Six particles with a power-law potential in one dimension: the lowest level of each permutation symmetry

Six particles of equal mass move in the one-dimensional continuum at zero total momentum, with H = Σpᵢ²/2m + Σv(rᵢⱼ) over 15 pairs and v(r) = r^(3/2). Units are ħ = m = 1. Functions of their positions are sorted by Young diagrams, from the symmetric [6] to the antisymmetric [1,1,1,1,1,1]. Bound the bottom E of the spectrum for each diagram. Which orderings follow?

Bounds and ranges are rounded outwards (lower ends down, upper ends up). Gaps come from the printed numbers.

Pairs. At zero total momentum H is the sum over pairs of ap² + v with a = 2/6 (Hall–Post), so an even pair is above that operator's lowest even level, and an odd pair above its lowest odd one. These are at least 0.625 and 1.691. On average, even pairs outnumber odd ones by the diagram's content, Σ(column − row).
Stars. H is also half the sum, over each choice of a central particle, of the others moving independently around it in ap² + v with a = 1/5 (Lévy-Leblond). They must fill its levels as if each column of the diagram were one kind of fermion. Let Fₙ be the sum of the lowest n, and F′ₙ the same for particles that must vanish at the centre, which see each odd level twice. A column of length n then contributes [(6 − n)Fₙ + nF′ₙ₋₁]/2. The lowest states are at or above 0.502, 1.358, 2.095, 2.802, 3.473 and 4.127.
diagram | content | even, odd pairs | pairs: E ≥ | star sum | stars: E ≥
[6] | 15 | 15, 0 | 9.37 | 15 F₁ | 7.53
[5,1] | 9 | 12, 3 | 12.57 | 2 F₂ + F′₁ + 10 F₁ | 10.09
[4,2] | 5 | 10, 5 | 14.70 | 4 F₂ + 2 F′₁ + 5 F₁ | 12.66
[4,1,1] | 3 | 9, 6 | 15.77 | 1.5 F₃ + 1.5 F′₂ + 7.5 F₁ | 13.77
[3,3] | 3 | 9, 6 | 15.77 | 6 F₂ + 3 F′₁ | 15.23
[3,2,1] | 0 | 7.5, 7.5 | 17.37 | 1.5 F₃ + 1.5 F′₂ + 2 F₂ + F′₁ + 2.5 F₁ | 16.33
[3,1,1,1] | −3 | 6, 9 | 18.96 | F₄ + 2 F′₃ + 5 F₁ | 20.30
[2,2,2] | −3 | 6, 9 | 18.96 | 3 F₃ + 3 F′₂ | 20.01
[2,2,1,1] | −5 | 5, 10 | 20.03 | F₄ + 2 F′₃ + 2 F₂ + F′₁ | 22.87
[2,1,1,1,1] | −9 | 3, 12 | 22.16 | 0.5 F₅ + 2.5 F′₄ + 2.5 F₁ | 27.17
[1,1,1,1,1,1] | −15 | 0, 15 | 25.36 | 3 F′₅ | 37.34
Stars beat pairs for [3,1,1,1], [2,2,2], [2,2,1,1], [2,1,1,1,1] and [1,1,1,1,1,1].

Upper bounds come from one determinant for each column, a product that has exactly that symmetry because the columns fill nested sets of oscillator orbitals, the lowest being exp(−r²/2s). With Q quanta, their internal kinetic energy is (Q + 2.5)/2s, and their potential energy is a sum of Talmi integrals Iₖ, the means of v in the densities r²ᵏ exp(−r²/2s). As v is concave in r², any tangent α + λr² lies above it, and that solvable problem bounds E from the same side (envelope theory). The gap to the best lower bound is relative to the trial state's kinetic energy.
diagram | Q | ⟨V⟩ | s | E ≤ | envelope: E ≤ | gap
[6] | 0 | 15I₀ | 0.311 | 9.40 | 10.24 | 0.75%
[5,1] | 1 | 12I₀ + 3I₁ | 0.324 | 12.61 | 13.66 | 0.74%
[4,2] | 2 | (39/4)I₀ + (9/2)I₁ + (3/4)I₂ | 0.334 | 15.74 | 16.95 | 15%
[4,1,1] | 3 | (69/8)I₀ + (45/8)I₁ − (9/8)I₂ + (15/8)I₃ | 0.344 | 18.67 | 20.13 | 36%
[3,3] | 3 | (33/4)I₀ + (9/2)I₁ + (9/4)I₂ | 0.342 | 18.79 | 20.13 | 38%
[3,2,1] | 4 | (111/16)I₀ + (111/16)I₁ − (27/16)I₂ + (45/16)I₃ | 0.35 | 21.68 | 23.22 | 46%
[3,1,1,1] | 6 | (43/8)I₀ + (595/64)I₁ − (141/16)I₂ + (485/32)I₃ − (175/16)I₄ + (315/64)I₅ | 0.364 | 27.28 | 29.23 | 60%
[2,2,2] | 6 | (321/64)I₀ + (129/16)I₁ − (81/32)I₂ + (45/16)I₃ + (105/64)I₄ | 0.361 | 27.44 | 29.23 | 63%
[2,2,1,1] | 7 | (135/32)I₀ + (651/64)I₁ − 9I₂ + (465/32)I₃ − (315/32)I₄ + (315/64)I₅ | 0.367 | 30.17 | 32.15 | 56%
[2,1,1,1,1] | 10 | a sum up to I₇ | 0.382 | 38.21 | 40.68 | 67%
[1,1,1,1,1,1] | 15 | a sum up to I₉ | 0.398 | 51.25 | 54.27 | 63%

What follows. The bounds order 43 of the 55 pairs of diagrams, through chains of these steps: [6] is below [5,1]; [5,1] is below [4,2]; [4,2] is below [4,1,1], [3,3] and [3,2,1]; [4,1,1] and [3,3] are below [3,1,1,1], [2,2,2], [2,2,1,1] and [2,1,1,1,1]; [3,2,1] is below [2,2,1,1] and [2,1,1,1,1]; [3,1,1,1], [2,2,2] and [2,2,1,1] are below [1,1,1,1,1,1]. The step from [6] to [5,1] costs between 3.170 and 3.240.